Delsarte–Yudin bounds for 37 particles on the sphere S⁵ with the flat-topped repulsion exp(−(r/1.2)⁴)

N = 37 classical particles lie on the unit sphere in ℝ⁶, and r is the chord between two. The energy E sums exp(−(r/1.2)⁴) over all 666 pairs, and E₀ is its minimum. Particles may coincide.

Bounds are rounded outwards (lower ones down, upper ones up). Gaps and the slack on the trial come from the printed bounds, and shares of the slack are rounded so that they add up.

Write exp(−(r/1.2)⁴) as f(t), with t = x·y = 1 − r²/2. The zonal polynomials of S⁵ are P₁ = t, P₂ = (6t² − 1)/5, P₃ = (8t³ − 3t)/5, P₄ = (80t⁴ − 48t² + 3)/35, P₅ = (24t⁵ − 20t³ + 3t)/7, … By the addition theorem, each structure factor S_k = 1 + (2/37) Σ_pairs P_k(t) is a sum of squares. For h = Σ c_k P_k,
E = 684.5 c₀ − 18.5 h(1) + Σ_pairs (f − h) + 18.5 Σ_(k≥1) c_k S_k,
so E₀ ≥ 684.5 c₀ − 18.5 h(1) if h ≤ f and c₁, c₂, … ≥ 0. Numerically f = 0.249 + 0.591 P₁ + 0.431 P₂ − 0.0247 P₃ − 0.197 P₄ − 0.0866 P₅ + 0.0146 P₆ + … The negative P₃ term rules out h = f.

Linear programs find h, and interval arithmetic proves h ≤ f. The dual optimum (uncertified) gives a particle w partners at each contact point t, and its first negative S_k shows the least degree worth trying next.
degree | t (w) with w ≥ 0.01 | f(t) | lower bound | next S_k ≤ −0.002 (k ≤ 14) | seconds
1 | −0.028 (36) | 0.13 | 86.8 | S₂ = −6.2 | 0.02
2 | −1 (1.8), −0.075 (31), 1 (3.2) | 0.0004, 0.108, 1 | 120.18 | – | 0.01

The best of 300 descents puts the particles on 12 sites, to within r = 0.02: 1 site holding 4 and 11 sites holding 3. Pairs of sites lie at t = −1 (×1), −0.999 (×5), −0.023 (×10), 0.001 (×40), 0.023 (×10). Its S_k start 0.0027, 0.028, 0.054, 8.8, 0.038, 4.7. Its verified energy gives 120.18 ≤ E₀ ≤ 121.66. Random positions average 165.80, so the correlation energy (the amount that the upper bound saves) is 44.14. Relative to the correlation energy, the gap is 79% at degree 1 and 3.4% at 2.

A short certificate is exactly
h = 0.20259 + 0.4998 P₁ + 0.2976 P₂,
with h ≤ f proved on 11 subintervals. It has h(1) = 0.99999 against f(1) = 1, so E₀ ≥ 120.17. Its slack on the trial is 1.49. From unrounded values, the S_k supply 12.2% of that, including S₂ (10.5%). The table shares out the rest, assigning the trial's pairs to the nearest local minimum of f − h.
t | P₁, P₂ | f | h | pairs | share of slack
−1 | −1, 1 | 0.00045 | 0.00039 | 57 | 0.9%
−0.075 | −0.075, −0.193 | 0.10761 | 0.10759 | 570 | 86.9%
1 | 1, 1 | 1.00000 | 0.99999 | 39 | under 0.1%

The same h gives E₀ ≥ 0.101295N² − 0.499995N for every N.
N | lower | trial's sites × occupancy | upper
35 | 106.58 | 1×4 + 9×3 + 2×2 | 108.10
36 | 113.27 | 3×4 + 6×3 + 3×2 | 115.03
37 | 120.17 | 1×4 + 11×3 | 121.66
38 | 127.27 | 2×4 + 10×3 | 128.96
39 | 134.56 | 3×4 + 9×3 | 136.41

Must particles come close? If all pairs have r ≥ r₀, h ≤ f is only needed there, and degree 14 gives E ≥ 120.53 for r₀ = 0.1, E ≥ 121.58 for r₀ = 0.2 and E ≥ 123.34 for r₀ = 0.3. The last exceeds the upper bound, so every ground state has a pair with r < 0.3.